Classical spins with Dzyaloshinskii–Moriya terms on the square lattice, with J₁, D₁ and J₂

The infinite square lattice consists of the integer points (x, y), with metric R² = x² + y². Each site has a classical unit vector S in three dimensions, and each pair of class 1 has the energy J₁ S·S′ + D₁ n·(S×S′) and each pair of class 2 has the energy J₂ S·S′. For the separation (x, y) from S to S′, n is the shortest integer vector along (x, y, 0).

class | R² | example | pairs per site
1 | 1 | (0,0) to (1,0) | 2
2 | 2 | (0,0) to (1,1) | 2

Bound the ground-state energy per site, E₀, for (J₁, D₁, J₂) = (−1, 2, 3), (2, −4, 1), (−3, 6, −2) and (4, 3, 3).

Decimal bounds are rounded outwards (lower ones down, upper ones up). Gaps come from the printed bounds.

The Luttinger–Tisza method relaxes |S| = 1 on every site to ⟨|S|²⟩ = 1 on average. The energy is then a quadratic form in Fourier modes, so E₀ ≥ min λ(k), where λ is the lowest eigenvalue of Λ = ½ Σ M e^(ik·r), summed over the separations r, with M the matrix of a bond S·MS′. Here k·r = ux + vy. The nonzero upper entries are
Λ(x,x) = Λ(y,y) = Λ(z,z) = J₁(cos u + cos v) + 2J₂ cos u cos v
Λ(x,z) = −D₁ i sin v
Λ(y,z) = D₁ i sin u

Symmetric points of the zone, with some exact eigenvalues, are:
k₁ = (0°, 0°): 2J₁ + 2J₂ (×3)
k₂ = (180°, 0°): −2J₂ (×3)
k₃ = (180°, 180°): 2J₂ − 2J₁ (×3)

For (−1, 2, 3), the largest singular value of M is √5 in class 1 and 3 in class 2, so term by term E₀ ≥ −2·√5 − 2·3 ≥ −10.48.
In floating point, λ = 4, −6, 8 at the symmetric points. The least found is −6.3852, at k = (158.2°, 0°). A grid of N steps along each reciprocal period misses at most B(2π/N)²/8, where B sums bounds on Λ's second derivatives in those phases. With B = 18, the grids N = 8, 64, 8192 (refined only where needed, in interval arithmetic) have the least λ = −6, −6.3848, −6.38516, and so prove E₀ ≥ −7.4, −6.407, −6.3852.
Coplanar spins at azimuth k·r on the site at r, with k = (−158.2°, 0°), all at polar angle 90° (as whenever none is given), turning right-handedly about (1,0,0) and averaged over a common phase, have energies per site, coupling by coupling, of (−0.0715, −0.7427, −5.5709) and E ≤ −6.3851. So −6.3852 ≤ E₀ ≤ −6.3851. Relative to the size of the upper bound, the gaps were 64% (terms) and 0.0016% (Luttinger–Tisza, all from the grid and rounding).

For (2, −4, 1), the largest singular value of M is √20 in class 1 and 1 in class 2, so term by term E₀ ≥ −2·√20 − 2·1 ≥ −10.95.
Here λ = 6, −2, −2 at the symmetric points. The least found is −6.4648, at k = (113.2°, 113.2°). With B = 16, the grids N = 8, 64, 8192 have the least λ = −6.3132, −6.4641, −6.4648, and so prove E₀ ≥ −7.6, −6.484, −6.4649.
Coplanar spins with k = (113.2°, 113.2°), turning right-handedly about (1,1,0) and averaged over a common phase, have energies (−1.5758, −5.1994, 0.3104) and E ≤ −6.4648. So −6.4649 ≤ E₀ ≤ −6.4648. The gaps were 69% (terms) and 0.0015% (Luttinger–Tisza, all from the grid and rounding).

For (−3, 6, −2), the largest singular value of M is √45 in class 1 and 2 in class 2, so term by term E₀ ≥ −2·√45 − 2·2 ≥ −17.42.
Here λ = −10, 4, 2 at the symmetric points. The least found is −12.4684, at k = (33.9°, 33.9°). With B = 26, the grids N = 8, 64, 8192 have the least λ = −12.2426, −12.4684, −12.46838, and so prove E₀ ≥ −14.3, −12.500, −12.4684.
Coplanar spins with k = (−33.9°, 33.9°), turning right-handedly about (1,−1,0) and averaged over a common phase, have energies (−4.98007, −4.73262, −2.75568) and E ≤ −12.4683. So −12.4684 ≤ E₀ ≤ −12.4683. The gaps were 40% (terms) and 0.00080% (Luttinger–Tisza, all from the grid and rounding).

For (4, 3, 3), the largest singular value of M is 5 in class 1 and 3 in class 2, so term by term E₀ ≥ −2·5 − 2·3 = −16.
Here λ = 14, −6, −2 at the symmetric points. The least found is −7.6056, at k = (180°, 56.3°). With B = 26, the grids N = 8, 64, 8192 have the least λ = −7.5355, −7.6055, −7.60555, and so prove E₀ ≥ −9.6, −7.637, −7.6056.
Coplanar spins with k = (180°, −56.3°), turning right-handedly about (0,1,0) and averaged over a common phase, have energies (−1.78062, −2.49586, −3.32907) and E ≤ −7.6055. So −7.6056 ≤ E₀ ≤ −7.6055. The gaps were 110% (terms) and 0.0013% (Luttinger–Tisza, all from the grid and rounding).